Order of two Bloch levels at k = (1/2, 1/2, 0) in a body-centred tetragonal lattice with space group I4

A particle in the infinite continuum has H = −∇² + V, with

V = 0.8 C₁ + C₂ + 0.8 C₃
C₁ = cos x sin z + cos y sin z
C₂ = cos x cos y
C₃ = cos(2x − y) cos z + cos(x + 2y) cos z

The coordinates are the phases bᵢ·r of the conventional cell's reciprocal basis, so ∇² = ∂x² + ∂y² + 0.75∂z², with energies in units of ħ²b₁²/2m. Reciprocal vectors G = (h, j, l) have integer entries with h + j + l even, and |G|² = h² + j² + 0.75l².

At Bloch vector k = (1/2, 1/2, 0), sector A is odd under (x, y, z) → (−x, −y, z). Sector B is even under (−x, −y, z). Bound their lowest levels, E_A and E_B, and Δ = E_B − E_A.

Bounds are rounded outwards (lower ones down, upper ones up). Percentages, and bounds on Δ for this V, come from the printed numbers.

Term by term V ≥ −(0.8×2 + 1×1 + 0.8×2) = −4.2, and subdividing the cell proves V ≥ v = −1.96.

Sector A has symmetrized waves of kinetic energy 0.5, 1.25, 1.25, …, of which 19 are needed.

function | kinetic energy t | mean square
f₁ = sin(x/2 + y/2) | 0.5 | 1/2
f₂ = sin(x/2 − y/2) sin z | 1.25 | 1/4
f₃ = sin(x/2 − y/2) cos z | 1.25 | 1/4
f₄ = sin(3x/2 − y/2) | 2.5 | 1/2
f₅ = sin(x/2 − 3y/2) | 2.5 | 1/2
f₆ = sin(3x/2 + y/2) sin z | 3.25 | 1/4
f₇ = sin(x/2 + 3y/2) sin z | 3.25 | 1/4
f₈ = sin(x/2 + 3y/2) cos z | 3.25 | 1/4
f₉ = sin(3x/2 + 3y/2) | 4.5 | 1/2
f₁₀ = sin(3x/2 − 3y/2) sin z | 5.25 | 1/4
f₁₁ = sin(3x/2 − 3y/2) cos z | 5.25 | 1/4
f₁₂ = sin(5x/2 + y/2) | 6.5 | 1/2
f₁₃ = sin(5x/2 − y/2) sin z | 7.25 | 1/4
f₁₄ = sin(5x/2 − y/2) cos z | 7.25 | 1/4
f₁₅ = sin(x/2 − 5y/2) cos z | 7.25 | 1/4
f₁₆ = sin(5x/2 − 3y/2) | 8.5 | 1/2
f₁₇ = sin(5x/2 + 3y/2) cos z | 9.25 | 1/4
f₁₈ = sin(3x/2 + 5y/2) cos z | 9.25 | 1/4
f₁₉ = sin(7x/2 − 3y/2) cos z | 15.25 | 1/4

C₁f₁ = (1/2) f₆ + (1/2) f₇
C₂f₁ = −(1/4) f₁ + (1/4) f₄ − (1/4) f₅ + (1/4) f₉
C₃f₁ = −(1/2) f₈ − (1/2) f₁₁ + (1/2) f₁₄ + (1/2) f₁₈
Vf₁ = −0.25 f₁ + 0.25 f₄ − 0.25 f₅ + 0.4 f₆ + 0.4 f₇ − 0.4 f₈ + 0.25 f₉ − 0.4 f₁₁ + 0.4 f₁₄ + 0.4 f₁₈
C₁f₄ = (1/2) f₂ + (1/2) f₆ + (1/2) f₁₀ + (1/2) f₁₃
C₂f₄ = (1/4) f₁ + (1/4) f₅ + (1/4) f₁₂ + (1/4) f₁₆
C₃f₄ = −(1/2) f₃ + (1/2) f₁₅ + (1/2) f₁₇ + (1/2) f₁₉
Vf₄ = 0.25 f₁ + 0.4 f₂ − 0.4 f₃ + 0.25 f₅ + 0.4 f₆ + 0.4 f₁₀ + 0.25 f₁₂ + 0.4 f₁₃ + 0.4 f₁₅ + 0.25 f₁₆ + 0.4 f₁₇ + 0.4 f₁₉

So f₁ has energy θ = 0.5 − 0.25 = 0.25, and squared couplings (after normalization) w₄ = 0.25² = 0.0625, w₅ = 0.25² = 0.0625, w₆ = 0.4²/2 = 0.08, w₇ = 0.4²/2 = 0.08, w₈ = 0.4²/2 = 0.08, w₉ = 0.25² = 0.0625, w₁₁ = 0.4²/2 = 0.08, w₁₄ = 0.4²/2 = 0.08 and w₁₈ = 0.4²/2 = 0.08. Orthogonal to f₁ and f₄, H ≥ t + v ≥ 1.25 − 1.96 = −0.71. So E = −0.764 is a lower bound if the Schur complement of H − E on f₁ and f₄ is nonnegative. Each other function lowers that by at most the product of its couplings over t + v − E, which leaves 1/2 × [[a, b], [b, c]], with
a = 1.014 − 0.0625/1.304 − 0.24/2.054 − 0.0625/3.304 − 0.08/4.054 − 0.08/6.054 − 0.08/8.054 ≥ 0.7874
c = 3.264 − 0.16/0.054 − 0.0625/1.304 − 0.08/2.054 − 0.08/4.054 − 0.0625/5.304 − 0.16/6.054 − 0.0625/7.304 − 0.08/8.054 − 0.08/14.054 ≥ 0.132
|b| = |0.25 + 0.0625/1.304 − 0.08/2.054| ≤ 0.259
As a > 0 and ac ≥ b², E_A ≥ −0.764. From above, f₁ + u f₄ has energy (0.25 + 0.5 u + 2.5 u²)/(1 + u²), and u = −0.11 gives E_A ≤ 0.223.

Sector B starts at t = 0.5, 1.25, 1.25, …, of which 19 are needed.

function | t | mean square
g₁ = cos(x/2 + y/2) | 0.5 | 1/2
g₂ = cos(x/2 − y/2) sin z | 1.25 | 1/4
g₃ = cos(3x/2 − y/2) | 2.5 | 1/2
g₄ = cos(x/2 − 3y/2) | 2.5 | 1/2
g₅ = cos(3x/2 + y/2) sin z | 3.25 | 1/4
g₆ = cos(x/2 + 3y/2) cos z | 3.25 | 1/4
g₇ = cos(x/2 + 3y/2) sin z | 3.25 | 1/4
g₈ = cos(x/2 + y/2) cos 2z | 3.5 | 1/4
g₉ = cos(3x/2 + 3y/2) | 4.5 | 1/2
g₁₀ = cos(3x/2 − 3y/2) cos z | 5.25 | 1/4
g₁₁ = cos(3x/2 − 3y/2) sin z | 5.25 | 1/4
g₁₂ = cos(3x/2 − y/2) cos 2z | 5.5 | 1/4
g₁₃ = cos(3x/2 − y/2) sin 2z | 5.5 | 1/4
g₁₄ = cos(x/2 − 3y/2) cos 2z | 5.5 | 1/4
g₁₅ = cos(5x/2 − y/2) cos z | 7.25 | 1/4
g₁₆ = cos(3x/2 + 3y/2) sin 2z | 7.5 | 1/4
g₁₇ = cos(3x/2 + 5y/2) cos z | 9.25 | 1/4
g₁₈ = cos(x/2 + 5y/2) sin 2z | 9.5 | 1/4
g₁₉ = cos(5x/2 − 3y/2) sin 2z | 11.5 | 1/4

C₁g₁ = g₂ + (1/2) g₅ + (1/2) g₇
C₂g₁ = (1/4) g₁ + (1/4) g₃ + (1/4) g₄ + (1/4) g₉
C₃g₁ = (1/2) g₆ + (1/2) g₁₀ + (1/2) g₁₅ + (1/2) g₁₇
Vg₁ = 0.25 g₁ + 0.8 g₂ + 0.25 g₃ + 0.25 g₄ + 0.4 g₅ + 0.4 g₆ + 0.4 g₇ + 0.25 g₉ + 0.4 g₁₀ + 0.4 g₁₅ + 0.4 g₁₇
C₁g₂ = (1/2) g₁ + (1/4) g₃ + (1/4) g₄ − (1/2) g₈ − (1/4) g₁₂ − (1/4) g₁₄
C₂g₂ = (1/4) g₂ + (1/4) g₅ + (1/4) g₇ + (1/4) g₁₁
C₃g₂ = (1/4) g₁₃ + (1/4) g₁₆ + (1/4) g₁₈ + (1/4) g₁₉
Vg₂ = 0.4 g₁ + 0.25 g₂ + 0.2 g₃ + 0.2 g₄ + 0.25 g₅ + 0.25 g₇ − 0.4 g₈ + 0.25 g₁₁ − 0.2 g₁₂ + 0.2 g₁₃ − 0.2 g₁₄ + 0.2 g₁₆ + 0.2 g₁₈ + 0.2 g₁₉

Here θ = 0.5 + 0.25 = 0.75, and w₂ = 0.8²/2 = 0.32, w₃ = 0.25² = 0.0625, w₄ = 0.25² = 0.0625, w₅ = 0.4²/2 = 0.08, w₆ = 0.4²/2 = 0.08, w₇ = 0.4²/2 = 0.08, w₉ = 0.25² = 0.0625, w₁₀ = 0.4²/2 = 0.08, w₁₅ = 0.4²/2 = 0.08 and w₁₇ = 0.4²/2 = 0.08. Keeping g₁ and g₂, with E = −0.72 below 1.25 − 1.96:
a = 1.47 − 0.125/1.26 − 0.24/2.01 − 0.0625/3.26 − 0.08/4.01 − 0.08/6.01 − 0.08/8.01 ≥ 1.188
c = 1.11 − 0.08/1.26 − 0.0625/2.01 − 0.08/2.26 − 0.03125/4.01 − 0.06/4.26 − 0.02/6.26 − 0.02/8.26 − 0.02/10.26 ≥ 0.95
|b| = |0.4 − 0.1/1.26 − 0.1/2.01| ≤ 0.271
As a > 0 and ac ≥ b², E_B ≥ −0.72. From above, g₁ + u g₂ has energy (0.75 + 0.8 u + 0.75 u²)/(1 + 0.5 u²), and u = −0.76 gives E_B ≤ 0.45.

So far −0.943 ≤ Δ ≤ 1.214, which leaves the order open. Now let P project on a sector's n functions of least kinetic energy, listed above or not. Ritz's upper bound ignores the rest. Schur's lower bound keeps the couplings to them, but lowers V to −1.96 among them. Aronszajn's lowers W = V + 1.96 ≥ 0 to WP(PWP)⁻¹PW, and also bounds the second level, which Temple's inequality needs.

sector | n | Ritz (upper) | Schur | Aronszajn | Temple | (upper − best lower)/splitting | time
A | 1 | 0.25 | −0.72 | −0.72 | no bound | 366% | 5 ms
A | 3 | 0.25 | −0.17 | −0.11 | −9.91 | 136% | 5 ms
A | 9 | 0.128 | 0.056 | 0.059 | −0.381 | 26% | 5 ms
A | 20 | 0.103 | 0.071 | 0.072 | −0.189 | 12% | 8 ms
A | 44 | 0.07960 | 0.07858 | 0.07861 | 0.06161 | 0.37% | 13 ms
A | 107 | 0.078751 | 0.078724 | 0.078725 | 0.077937 | 0.0098% | 39 ms
A | 240 | 0.07872714 | 0.07872700 | 0.07872700 | 0.07872064 | 5.3×10⁻⁵% | 0.1 s
B | 1 | 0.75 | −0.94 | −0.78 | no bound | 578% | 4 ms
B | 3 | 0.45 | 0.09 | 0.19 | −17.28 | 98% | 5 ms
B | 9 | 0.404 | 0.294 | 0.304 | −0.146 | 38% | 5 ms
B | 20 | 0.363 | 0.337 | 0.338 | 0.184 | 9.4% | 6 ms
B | 44 | 0.3450 | 0.3432 | 0.3432 | 0.3239 | 0.68% | 11 ms
B | 107 | 0.343553 | 0.343524 | 0.343525 | 0.342879 | 0.011% | 31 ms
B | 240 | 0.34352726 | 0.34352717 | 0.34352717 | 0.34352386 | 3.4×10⁻⁵% | 0.1 s

Hence 0.26480003 ≤ Δ ≤ 0.26480026, and A is lower. Among all the levels at this k (uncertified), E_A is band 1 and E_B is band 2.

First-order perturbation theory gives Δ = 0.5. Second order gives 0.25 − 0.125/2 − 0.24/2.75 − 0.0625/4 − 0.08/4.75 − 0.08/6.75 − 0.08/8.75 ≈ 0.047 for A, which is provably too low, by about 12% of |Δ|. For B it gives 0.75 − 0.32/0.75 − 0.125/2 − 0.24/2.75 − 0.0625/4 − 0.08/4.75 − 0.08/6.75 − 0.08/8.75 ≈ 0.120, which is provably too low, by about 84% of |Δ|.

By Hellmann–Feynman, ⟨C⟩ is a level's slope in that term's amplitude. The means in the converged states are uncertified, and the last column is proved.

term | mean in f₁ | in state A | in g₁ | in state B | Δ without the term
C₁ | 0 | −0.08 | 0 | −0.58 | [0.479, 0.480]
C₂ | −1/4 | −0.37 | 1/4 | 0.19 | [−0.313, −0.312]
C₃ | 0 | −0.16 | 0 | −0.15 | [0.259, 0.260]

Removing C₂ reverses the order.